A particle in a polyiamond of 38 triangles

·· ·· ·· ·· ·· ·· ·· ▼A ▲B ·· ··
·· ·· ·· ▲C ·· ▲D ▼E ▲F ▼G ▲H ··
▲I ▼J ▲K ▼L ▲M ▼N ▲O ▼P ▲Q ▼R ··
▼S ▲T ▼U ▲V ▼W ▲X ▼Y ▲Z ▼a ▲b ▼c
▲d ▼e ▲f ▼g ▲h ▼i ▲j ▼k ·· ▼l ··

These equilateral triangles of side 1 are joined along their common edges. Bound the lowest eigenvalue λ₁ of the continuum −∇² with hard walls. Where is the particle?

Bounds are rounded outwards (lower ones down, upper ones up), and the tabulated levels μ are rounded down. Gaps come from the printed bounds.

The area is 19√3/2, so Faber–Krahn gives λ₁ ≥ 1.104. Along the three lattice directions, chord lengths ℓ are at most (6, 5, 4) in X; (5, 5, 4) in P; (6, 4, 4) in W and a. Each chord costs at least π²/ℓ², |∇ψ|² is 2/3 of the three squared derivatives' sum, and no triangle, listed or not, has a smaller Σ1/ℓ² than the first, so λ₁ ≥ (2π²/3)(1/36 + 1/25 + 1/16) ≥ 0.8571.

Crouzeix–Raviart functions are linear on each triangle and match only at edge midpoints. Their lowest level μ obeys μu = 16u − 4s, where s sums u over the other edges of an edge's two triangles. By Collatz–Wielandt, the largest s/u for any positive u on the 46 inner edges bounds μ from below:

edge | u | s | s/u ≤
AB | 4 | 12 | 3.000
BG | 12 | 4 + 26 + 14 = 44 | 3.667
CL | 26 | 41 + 54 = 95 | 3.654
DE | 18 | 40 + 24 = 64 | 3.556
DN | 40 | 18 + 62 + 64 = 144 | 3.600
EF | 24 | 18 + 26 + 44 = 88 | 3.667
FG | 26 | 12 + 24 + 44 + 14 = 94 | 3.616
FP | 44 | 24 + 26 + 62 + 48 = 160 | 3.637
GH | 14 | 12 + 26 + 12 = 50 | 3.572
HR | 12 | 14 + 28 = 42 | 3.500
IJ | 10 | 9 + 26 = 35 | 3.500
IS | 9 | 10 + 20 = 30 | 3.334
JK | 26 | 10 + 41 + 44 = 95 | 3.654
KL | 41 | 26 + 26 + 44 + 54 = 150 | 3.659
KU | 44 | 26 + 41 + 39 + 54 = 160 | 3.637
LM | 54 | 26 + 41 + 62 + 69 = 198 | 3.667
MN | 62 | 40 + 54 + 69 + 64 = 227 | 3.662
MW | 69 | 54 + 62 + 66 + 71 = 253 | 3.667
NO | 64 | 40 + 62 + 62 + 70 = 234 | 3.657
OP | 62 | 44 + 64 + 70 + 48 = 226 | 3.646
OY | 70 | 64 + 62 + 70 + 60 = 256 | 3.658
PQ | 48 | 44 + 62 + 28 + 42 = 176 | 3.667
QR | 28 | 12 + 48 + 42 = 102 | 3.643
Qa | 42 | 48 + 28 + 46 + 31 = 153 | 3.643
ST | 20 | 9 + 39 + 24 = 72 | 3.600
TU | 39 | 44 + 20 + 24 + 54 = 142 | 3.642
Te | 24 | 20 + 39 + 12 + 17 = 88 | 3.667
UV | 54 | 44 + 39 + 66 + 48 = 197 | 3.649
VW | 66 | 69 + 54 + 48 + 71 = 242 | 3.667
Vg | 48 | 54 + 66 + 26 + 29 = 175 | 3.646
WX | 71 | 69 + 66 + 70 + 55 = 260 | 3.662
XY | 70 | 70 + 71 + 55 + 60 = 256 | 3.658
Xi | 55 | 71 + 70 + 31 + 29 = 201 | 3.655
YZ | 60 | 70 + 70 + 46 + 34 = 220 | 3.667
Za | 46 | 42 + 60 + 34 + 31 = 167 | 3.631
Zk | 34 | 60 + 46 + 18 = 124 | 3.648
ab | 31 | 42 + 46 + 12 + 12 = 112 | 3.613
bc | 12 | 31 + 12 = 43 | 3.584
bl | 12 | 31 + 12 = 43 | 3.584
de | 12 | 24 + 17 = 41 | 3.417
ef | 17 | 24 + 12 + 26 = 62 | 3.648
fg | 26 | 48 + 17 + 29 = 94 | 3.616
gh | 29 | 48 + 26 + 31 = 105 | 3.621
hi | 31 | 55 + 29 + 29 = 113 | 3.646
ij | 29 | 55 + 31 + 18 = 104 | 3.587
jk | 18 | 34 + 29 = 63 | 3.500

So μ ≥ 16 − 4×11/3 = 4/3, from BG, EF, LM, MW, PQ, Te, VW and YZ. Liu's bound 1/λ₁ ≤ 1/μ + (0.1893h)² allows for what such functions miss on triangles of side h. With h = 1 it gives λ₁ ≥ 1.272. From above, take a continuous piecewise linear ψ with these values on the lattice with h = 1/2, where dots lie on the wall:

                             ·   ·   ·
                               ·   0   ·
                 ·       ·   ·   ·   2   ·
               ·   ·   ·   5   6   5   3   ·
     ·   ·   ·   4   ·   8  11  10   7   3   ·
   ·   3   5   8  11  13  16  15  11   5   ·
 ·   3   7  11  15  17  19  18  14   8   ·   ·   ·
   ·   5  10  14  17  19  18  15   9   3   1   ·
     ·   6  10  13  15  15  13   8   ·   1   ·
   ·   2   5   7   8   9   8   5   ·   ·   ·
 ·   ·   ·   ·   ·   ·   ·   ·   ·       ·

With Σψ² = 6023 and Σψψ′ = 16196 over neighbouring pairs, λ₁ ≤ 32(18069 − 16196)/(18069 + 16196) ≤ 1.750. On finer meshes, the same two methods give:

h | edges | μ | lower | upper | gap/upper | time
1/2 | 206 | 1.5298 | 1.509 | 1.739 | 13% | 10 ms
1/4 | 868 | 1.582 | 1.576 | 1.662 | 5.2% | 20 ms
1/8 | 3560 | 1.603 | 1.601 | 1.636 | 2.1% | 50 ms
1/16 | 14416 | 1.612 | 1.611 | 1.626 | 0.92% | 0.6 s (also bounding λ₂ to λ₅)

Given λ₂ ≥ 2.8 from the last mesh, Lehmann–Goerisch with 3161 quartic functions narrows this to 1.618373 ≤ λ₁ ≤ 1.618446.

From the largest down, the probabilities in the best trial state, and in brackets those of the Crouzeix–Raviart eigenvector at h = 1 (both uncertified), are W 10.4% (9.5%), X 9.8% (8.6%), Y 9.6% (8.8%), O 8.8% (8.4%), V 7.1% (6.3%), M 6.9% (7.8%), N 5.6% (6.3%), P 5.0% (5.1%), U 4.4% (4.1%), Z 4.1% (4.4%), i 3.8% (3.1%), g 3.0% (2.4%) and the other 26 together 21.5% (25.2%).